Casimir bounds for Mn₄ as a cubane

Sites 1, 2, 3 are Mn⁴⁺ (s = 3/2); site 4 is Mn³⁺ (s = 2). H = Σ J Sᵢ·Sⱼ over 6 bonds (model values, cm⁻¹):
J = 60 on 1–4, 2–4, 3–4
J = −20 on 1–2, 1–3, 2–3
Bound E₀, the lowest of its 320 energies, by splitting H into solvable pieces.

Bounds are rounded outwards (lower ones down, upper ones up). Gaps come from the printed bounds.

If H is a sum of pieces, E₀ is at least the sum of their lowest eigenvalues. S(A) sums the spins on the sites A, so S(A)² = Σ s(s+1) + 2Σ Sᵢ·Sⱼ. Two such spins of sizes a and b, coupled to c (written a ⊗ b → c), have S(A)·S(B) = [c(c+1) − a(a+1) − b(b+1)]/2. Images are under the 6 symmetries generated by (2 3) and (1 2).

Minimizing each bond, E₀ ≥ −3×20×(3/2)×(3/2) − 3×60×(3/2)×(2 + 1) = −945. That would need S₄·S(1,2,3) = −3×4.5 = −13.5, below its minimum −11.

A star is a site with some of its neighbours. A linear program shares the couplings among stars:
  60 S₄·S(1,2,3) ≥ −60×2×(9/2 + 1) = −660
  −20 S₁·S₂ ≥ −20×(3/2)×(3/2) = −45; likewise S₁·S₃ and S₂·S₃
So E₀ ≥ −660 − 3×45 = −795.

Any state's mean energy bounds E₀ from above. A collinear state with 4 down satisfies every bond and gives −3×180 − 3×45 = −675. In a coupled state Sᵢ acts as gᵢS(A) (projection theorem), with g = 1 at first. Joining A to B adds the energy K times the product S(A)·S(B), where K = Σ J gᵢgⱼ over the bonds between them:
  Align S(1,2,3) to 9/2: g = 1/3, inner bonds −3×20×2.25 = −135.
  S(1,2,3) with S₄, 9/2 ⊗ 2 → 5/2: product (8.75 − 24.75 − 6)/2 = −11, K = 3×60×(1/3) = 60, energy −660.
So E₀ ≤ −135 − 660 = −795, with S = 5/2.

method | certified E₀ | relative gap to −795.00
6 bonds | ≥ −945.00 | 19%
+ 16 stars | ≥ −795.00 | 0
SDP, ⟨O†O⟩ ≥ 0 for O linear in the spins (2 moments, <0.1 s) | ≥ −1078.82 | 36%
SDP, O quadratic (8 moments, <0.1 s) | ≥ −795.001 | <0.001%
collinear | ≤ −675.00 | 15%
coupled | ≤ −795.00 | 0

The bounds meet: E₀ = −795 cm⁻¹ exactly, and the coupled state minimizes every piece of the last split at once.